Closed-form bounds for a C₁₄H₁₄ hydrocarbon with one hexagon in the Hubbard model

The molecule is C₁₄H₁₄, with the SMILES C=CC(=C)C(=C)C=Cc1ccccc1. Its 14 carbons, numbered in that order, have one π orbital each, and the 14 bonds are 1–2–3–4, 5–6, 7–8–…–14, 3–5, 5–7 and 9–14. The Hamiltonian is H = −t Σ hᵢⱼ + U Σ nᵢ↑nᵢ↓, where hᵢⱼ = Σσ (c†ᵢσ cⱼσ + h.c.) hops along a bond. Here t = 1 and U = 4, so energies are in units of t.

We bracket E₀, the lowest energy of this finite lattice model with 14 π electrons, from the bond graph and its spectrum. Working figures are rounded, while bounds come from interval arithmetic.

Bounds are rounded outwards (lower ones down, upper ones up), and working figures to the nearest. Gaps and percentages come from the printed bounds, and a percentage after “at least” is rounded down.

The graph is bipartite, with the seven atoms 1, 3, 6, 7, 9, 11 and 13 on one sublattice and seven on the other, so by Lieb's theorem the ground state has spin 0. Its adjacency matrix A has no zero eigenvalues, and the eigenvalues are ±x, where y = x² solves y⁷ − 14y⁶ + 74y⁵ − 187y⁴ + 240y³ − 153y² + 43y − 4 = 0. So x = 2.1979, 2.0348, 1.4696, 1.1361, 1, 0.6313 and 0.4243. Dropping the repulsion gives E₀ ≥ −2Σx ≥ −17.788.

Langer and Mattis's bound splits H − 14 by spin, into two copies of Tσ + Σsᵢ(nᵢσ − ½), where Tσ is one spin's hopping and sᵢ = 2nᵢ,−σ − 1 = ±1 is conserved. With s the diagonal matrix of those signs, each is at least −½tr√(A² + 1 − (As + sA)). Changing sign on one sublattice reverses only the last term, so by concavity it can be dropped:
E₀ ≥ 14 − tr√(A² + 1) ≈ 14 − 2(2.4147 + 2.2672 + 1.7776 + 1.5135 + 1.4142 + 1.1826 + 1.0863) = −9.3122, and the certified bound is E₀ ≥ −9.313.

Counting closed walks avoids the eigenvalues. From tr A² = 28, Jensen's inequality gives E₀ ≥ 14 − 14√(2 + 1) ≥ −10.249. The graph has 14 bonds, 17 two-bond paths, 19 three-bond paths, three three-armed stars and one 6-cycle, so tr A⁴ = 2×14 + 4×17 = 96 and tr A⁶ = 2×14 + 12×17 + 6×19 + 12×3 + 12×1 = 394. The Gauss rule with these moments of y = x² has nodes at the roots of 140y² − 707y + 454, 0.7550 and 4.2950, with weights 9.0763 and 4.9237. It can only overestimate √(y + 1), whose fourth derivative is negative, so E₀ ≥ −9.354, which recovers 96% of the 0.936 that Jensen lost.

For upper bounds, let the two spins fill the negative levels of −A with opposite staggered potentials ±Δ. At Δ = 1.6, with ω = √(x² + Δ²), each eigenvalue ±x contributes −x²/ω to the hopping energy and Δ/ω to the total staggered moment.

x | eigenvalues | ω | x²/ω | Δ/ω
2.1979 | 2 | 2.7186 | 1.7769 | 0.5885
2.0348 | 2 | 2.5885 | 1.5995 | 0.6181
1.4696 | 2 | 2.1725 | 0.9941 | 0.7365
1.1361 | 2 | 1.9623 | 0.6578 | 0.8154
1.0000 | 2 | 1.8868 | 0.5300 | 0.8480
0.6313 | 2 | 1.7200 | 0.2317 | 0.9302
0.4243 | 2 | 1.6553 | 0.1088 | 0.9666

The hopping energy is −11.7976, and the moment per atom is m = 0.78619. Each atom's double occupancy is (1 − mᵢ²)/4, and uneven moments only lower the total, so this spin-density wave's repulsion is at most 14(1 − m²) ≈ 5.3467, and E₀ ≤ −6.450. A self-consistent unrestricted determinant reaches −6.504, with |n↑ − n↓| = 0.88 (4, 6), 0.87 (1), 0.78 (7, 8), 0.77 (2, 10, 14), 0.76 (11, 12, 13), 0.69 (3), 0.68 (5) and 0.67 (9) on the atoms in brackets.

A product of singlets puts the six-electron ground state on the hexagon {9, 10, 11, 12, 13, 14} (at most −3.6687) and the two-electron one on 1–2, 3–4, 5–6 and 7–8 (2 − √8 = −0.8284 each). The other four bonds average to zero, so E₀ ≤ −6.982.

With the product of singlets, −9.313 ≤ E₀ ≤ −6.982, a gap of 33% of that state's binding energy from separate atoms. A matrix-product state of bond dimension 200 reaches −8.154, so at least 50% of that gap is on the upper side. Redoing the closed-form constructions at other U, with Δ retuned (to 0, the free determinant, for U ≤ 1), gives:

U | E₀ ≥ | ≤ spin-density wave | ≤ product of singlets | gap to the best of these
0.5 | −16.154 | −16.037 | −14.337 | 0.73%
1 | −14.737 | −14.287 | −12.847 | 3.1%
2 | −12.445 | −10.798 | −10.353 | 15%
8 | −5.970 | −3.424 | −3.936 | 52%
16 | −3.334 | −1.740 | −2.045 | 63%